How a Zeeman field on C4 polarizes the rest of pyridazine

Pyridazine, C₄H₄N₂, is the planar ring N–N–CH–CH–CH–CH, numbered 1 to 6 in that order. The ring atoms lie on a circle in the yz plane, with z pointing from its centre to the middle of N1–N2 and numbers increasing from +z towards +y, and outside bonds are radial. Its bonds, and their symmetric copies, are N1–N2 = 1.32, N2–C3 = 1.33, C3–C4 = 1.40, C4–C5 = 1.39 and C–H = 1.09 Å. Ĥ is the Coulomb Hamiltonian of 6 π electrons (36 more are frozen) in 6 orbitals: π₁² π₂² π₃² of Hartree–Fock (RHF) in cc-pVDZ, and the 3 virtual π combinations closest to the STO-3G space. Its rounded integrals define a finite-basis problem, not the continuum one. Energies are in Eh, with totals counted from E(RHF) = −262.667 Eh. The Fock levels are π₁ −0.575 (26% each on N1 and N2), π₂ −0.398 (33% each on C4 and C5), π₃ −0.383 (32% each on C3 and C6), π₄ 0.180 (25% each on N1 and N2), π₅ 0.206 (34% each on C3 and C6) and π₆ 0.423 (20% each on C4 and C5). Percentages are uncertified weights of orbitals on atoms and, below, of vectors in excitations i → a of the RHF determinant (only the largest are listed).

ψ is the lowest of 92 ¹A₁ states (in C₂v), with energy E₀. Let O_b be the π spin S_z on atom b, in Löwdin-orthogonalized projections of the valence STO-3G functions. Adding −εO_a to Ĥ, where a is C4, changes ⟨O_b⟩ by εR_b to first order. Bound R_b, first when b is N2. Bounds are rounded outwards. Widths are taken from the printed bounds; other table entries, intermediate steps and diagnostics use unrounded values.

As an exception, the self-response's ratio to the uncoupled one comes from the printed numbers. Its range is rounded outwards.

R_b = 2⟨f|K⁻¹|g⟩, where K = Ĥ − E₀, and f and g are O_aψ and O_bψ, both triplets. An untimed diagonalization, then verified, supplies ψ and the gap in K ⪰ Δ for each symmetry in which f has a part:
symmetry | states | lowest state | Δ | f consists of | ‖f‖ | ‖g‖ | ⟨f, g⟩
³A₁ | 90 | 57% π₃ → π₄ | 0.237 | 39% π₂ → π₅ and 22% π₃ → π₄ | 0.1853 | 0.212 | −0.0068
³B₂ | 99 | 51% π₂ → π₄ | 0.186 | 41% π₂ → π₄ and 28% π₂ → π₆ | 0.3531 | 0.3439 | 0.0242

For any x and y, with residuals r = f − Kx and s = g − Ky, J = ⟨f, y⟩ + ⟨x, s⟩ is off by ⟨r|K⁻¹|s⟩. As ‖2K⁻¹ − 1/Δ‖ ≤ 1/Δ, R_b lies in 2J + (⟨r, s⟩ ± ‖r‖‖s‖)/Δ, summed over symmetries (Barnsley–Robinson). With x = y = 0 this is (−0.006753 ± 0.1853×0.2120)/0.237 + (0.02415 ± 0.3531×0.3439)/0.186 ≈ [−0.72, 0.93]. Taking x = f/ω, with f's mean excitation energy ω = 0.307 and 0.282, and y likewise, gives 0.2549 + (0.0006355 ± 0.05954×0.07083)/0.237 + (0.01034 ± 0.1653×0.1676)/0.186 ≈ [0.14, 0.48]. Later rows make J stationary in larger spaces: the span of O_cψ over all atoms c, or excitations of the determinant. Widths are relative to the uncertified R_b = 0.332.
x and y | dimension | ms | 2J | centre shift | ± | R_b | relative width | R_a
x = y = 0 | 0 | 1 | 0 | 0.101 | 0.819 | [−0.72, 0.93] | 497% | [0.00, 1.64]
x ∝ f, y ∝ g | 2 | 1 | 0.255 | 0.058 | 0.167 | [0.14, 0.48] | 102% | [1.10, 1.44]
span of all O_cψ | 5 | 2 | 0.254 | 0.111 | 0.163 | [0.20, 0.53] | 99% | [1.15, 1.47]
singles | 9 | 1 | 0.231 | 0.256 | 0.732 | [−0.25, 1.22] | 443% | [0.87, 2.35]
up to doubles | 54 | 2 | 0.194 | 0.29 | 0.662 | [−0.18, 1.15] | 401% | [0.97, 2.33]
up to triples | 135 | 2 | 0.33 | 0.017 | 0.069 | [0.27, 0.42] | 45% | [1.24, 1.40]
up to quadruples | 180 | 2 | 0.3273 | 0.025 | 0.0357 | [0.316, 0.389] | 22% | [1.255, 1.334]

The 5 vectors made from the correlated ψ give an interval 4.0 times narrower than the 54 excitations of the determinant.

For all atoms, beside the uncertified sum over uncoupled RHF orbitals:
b | bonds from C4 | ⟨f, g⟩ | uncoupled | x ∝ f, y ∝ g | span of all O_cψ | up to quadruples | first of all the trial spaces to fix the sign
C4 | 0 | 0.1590 | 0.366 | [1.10, 1.44] | [1.15, 1.47] | [1.255, 1.334] | x ∝ f, y ∝ g
C3 | 1 | −0.0714 | −0.126 | [−0.77, −0.45] | [−0.79, −0.47] | [−0.656, −0.583] | x ∝ f, y ∝ g
C5 | 1 | −0.0903 | −0.172 | [−0.96, −0.63] | [−0.99, −0.67] | [−0.854, −0.776] | x ∝ f, y ∝ g
N2 | 2 | 0.0174 | 0.004 | [0.14, 0.48] | [0.20, 0.53] | [0.316, 0.389] | x ∝ f, y ∝ g
C6 | 2 | 0.0162 | 0.002 | [0.15, 0.47] | [0.18, 0.49] | [0.291, 0.364] | x ∝ f, y ∝ g
N1 | 3 | −0.0309 | −0.075 | [−0.66, −0.32] | [−0.72, −0.39] | [−0.575, −0.503] | x ∝ f, y ∝ g

The signs provably alternate with the number of bonds. By the best bounds on R_a, the self-response is 3.42 to 3.65 times the uncoupled one.